Building a superpotential for a Coulomb, logarithmic and linear potential for charmonium, one function at a time

In the continuum in three dimensions, H = −0.625∇² + V(r), in GeV and GeV⁻¹, for two quarks of mass 1.6, with V(r) = −0.25/r + 0.2 ln r + 0.1r. Bound the lowest level E with ℓ = 0 and with ℓ = 1 by factorizing H. Errors are relative to the kinetic energy.

Bounds are rounded outwards (lower ones down, upper ones up). Errors come from the printed numbers, unless stated otherwise.

For ℓ = 0 and any φ(r), let A = d/dr − 1/r + φ. On reduced radial functions H = 0.625A†A + L, where L = V + 0.625(φ′ + 2φ/r − φ²), so E ≥ inf L (Barta), as A†A ≥ 0. If the solution of Au = 0 has a finite norm and energy, it gives the upper bound ⟨L⟩. Maximizing inf L is a convex problem. Of 32 candidate terms, each step adds the one that does best and can be rounded and proved in interval arithmetic, with near ties going to the shorter formula. A few of the others, picked by rank, are compared with it, using unrounded and uncertified optima. The tables give each step's bounds, L at a few radii, and the time to round and prove the lower bound. Errors are measured from the middle of the node count's interval.

1. Alone, √(1 + r) leaves an error of 9.1%. Using a constant instead would make it 4.0 times as large, and using 1/(5 + r) instead would make it 6.3 times as large. With φ = 0.4√(1 + r), L = −0.25/r − 0.1 + 0.5√(1 + r)/r + 0.2 ln r + 0.125/√(1 + r) ≥ 0.418, tightest at r ≈ 1.8. Here u = r exp(−4(1 + r)^(3/2)/15).
2. Adding r e^(−0.2r) removes 81% of the error. That gain would be 99% as large with r/(25 + r²), 26% with √r and under 1% with 1/r. With φ = 0.26√(1 + r) + 0.1604r e^(−0.2r), L = −0.25/r − 0.04225 + 0.05775r + 0.325√(1 + r)/r + 0.2 ln r − 0.05213r√(1 + r)e^(−0.2r) + 0.08125/√(1 + r) + 0.30075e^(−0.2r) − 0.02005r e^(−0.2r) − 0.0160801r²e^(−0.4r) ≥ 0.4391, tightest at r ≈ 0.65 and 2.4. Here u = r exp(−13(1 + r)^(3/2)/75 + 4.01e^(−0.2r) + 0.802r e^(−0.2r)).
3. Adding 1/(1 + r) removes 77% of the error. That gain would be 94% as large with √(0.5 + r), 35% with r/√(25 + r²) and under 1% with 1/r. With φ = 0.4√(1 + r) + 0.025r e^(−0.2r) − 0.1755/(1 + r), φ′ = 0.2/√(1 + r) + 0.005(5 − r)e^(−0.2r) + 0.1755/(1 + r)² and L ≥ 0.4429, tightest at r ≈ 0.42 and 2.1.
4. Adding r/√(25 + r²) removes 64% of the error. That gain would be 89% as large with e^(−r). With φ = 0.3997√(1 + r) + 0.012r e^(−0.2r) − 0.171/(1 + r) + 0.048r/√(25 + r²), φ′ = 0.19985/√(1 + r) + 0.0024(5 − r)e^(−0.2r) + 0.171/(1 + r)² + 1.2/(25 + r²)^(3/2) and L ≥ 0.44363, tightest at r ≈ 0.75 and 2.8.
5. Adding 1/(0.5 + r) removes 71% of the error. That gain would be 97% as large with r/√(0.25 + r²). With φ = 0.3995√(1 + r) + 0.006r e^(−0.2r) − 0.14/(1 + r) + 0.065r/√(25 + r²) − 0.0213/(0.5 + r), φ′ = 0.19975/√(1 + r) + 0.0012(5 − r)e^(−0.2r) + 0.14/(1 + r)² + 1.625/(25 + r²)^(3/2) + 0.0852/(1 + 2r)² and L ≥ 0.44392, tightest at r ≈ 1.3 and 3.1.

A validated node count gives 0.444038147 < E < 0.444038148, with a kinetic energy near 0.285.
step | lower | error | upper | error | L(0.3) | L(1) | L(1.9) | L(3.1) | L(5) | time
1 | 0.418 | 9.1% | 0.4454 | 0.48% | 0.836 | 0.445 | 0.418 | 0.434 | 0.468 | 10 ms
2 | 0.4391 | 1.7% | 0.44429 | 0.088% | 0.4669 | 0.4413 | 0.4404 | 0.4424 | 0.4953 | 40 ms
3 | 0.4429 | 0.40% | 0.4440465 | 0.0029% | 0.4442 | 0.4438 | 0.4429 | 0.4444 | 0.4544 | 60 ms
4 | 0.44363 | 0.14% | 0.44403898 | 0.00029% | 0.44991 | 0.44373 | 0.44381 | 0.44366 | 0.44637 | 0.2 s
5 | 0.44392 | 0.041% | 0.44403829 | 0.000050% | 0.44415 | 0.44396 | 0.44398 | 0.44392 | 0.44519 | 0.3 s

Refitting without one term multiplies the final unrounded error by 54 (√(1 + r)), 2.6 (r e^(−0.2r)), 5.5 (1/(1 + r)), 9.0 (r/√(25 + r²)) and 3.5 (1/(0.5 + r)). At step 2 the dual optimum (uncertified), the lowest-energy distribution that these terms can't rule out, puts probabilities 0.2041 and 0.7959 at r ≈ 0.6956 and 2.347. Its ⟨r⟩ ≈ 2.01 and ⟨V⟩ ≈ 0.164 compare with the true 2.06 and 0.159.

For ℓ = 1, L = V + 0.625(φ′ + 4φ/r − φ²).

1. Alone, √(1 + r) leaves an error of 7.5%. Using a constant instead would make it 3.3 times as large, and using 1/(10 + r) instead would make it 4.7 times as large. With φ = 0.34√(1 + r), L = −0.25/r − 0.07225 + 0.02775r + 0.85√(1 + r)/r + 0.2 ln r + 0.10625/√(1 + r) ≥ 0.767, tightest at r ≈ 3.1. Here u = r² exp(−17(1 + r)^(3/2)/75).
2. Adding e^(−0.2r) removes 95% of the error. That gain would be 95% as large with r/(100 + r²). With φ = 0.3896√(1 + r) − 0.213e^(−0.2r), L = −0.25/r − 0.0948676 + 0.0051324r + 0.974√(1 + r)/r + 0.2 ln r + 0.103731√(1 + r)e^(−0.2r) + 0.12175/√(1 + r) − 0.5325e^(−0.2r)/r + 0.026625e^(−0.2r) − 0.028355625e^(−0.4r) ≥ 0.7894, tightest at r ≈ 2.4 and 6.4. Here u = r² exp(−487(1 + r)^(3/2)/1875 − 1.065e^(−0.2r)).
3. Adding e^(−r) removes 90% of the error. That gain would be 99.6% as large with 1/(1 + r). With φ = 0.388√(1 + r) − 0.206e^(−0.2r) − 0.0487e^(−r), φ′ = 0.194/√(1 + r) + 0.0412e^(−0.2r) + 0.0487e^(−r) and L ≥ 0.79038, tightest at r ≈ 1.8 and 4.1.

A validated node count gives 0.790493079 < E < 0.790493080, with a kinetic energy near 0.312.
step | lower | error | upper | error | L(0.9) | L(2.1) | L(3.3) | L(4.6) | L(7) | time
1 | 0.767 | 7.5% | 0.7919 | 0.45% | 1.033 | 0.788 | 0.768 | 0.788 | 0.856 | 20 ms
2 | 0.7894 | 0.35% | 0.7905025 | 0.0030% | 0.8187 | 0.7897 | 0.7898 | 0.7899 | 0.7896 | 50 ms
3 | 0.79038 | 0.036% | 0.79049327 | 0.000061% | 0.79214 | 0.79040 | 0.79041 | 0.79041 | 0.79191 | 80 ms

At step 3 the dual optimum (uncertified), the lowest-energy distribution that these terms can't rule out, puts probabilities 0.292 and 0.708 at r ≈ 1.71 and 4.05. Its ⟨r⟩ ≈ 3.37 and ⟨V⟩ ≈ 0.480 compare with the true 3.37 and 0.479.

These factorizations alone put the excitation energy between 0.34634 and 0.34658.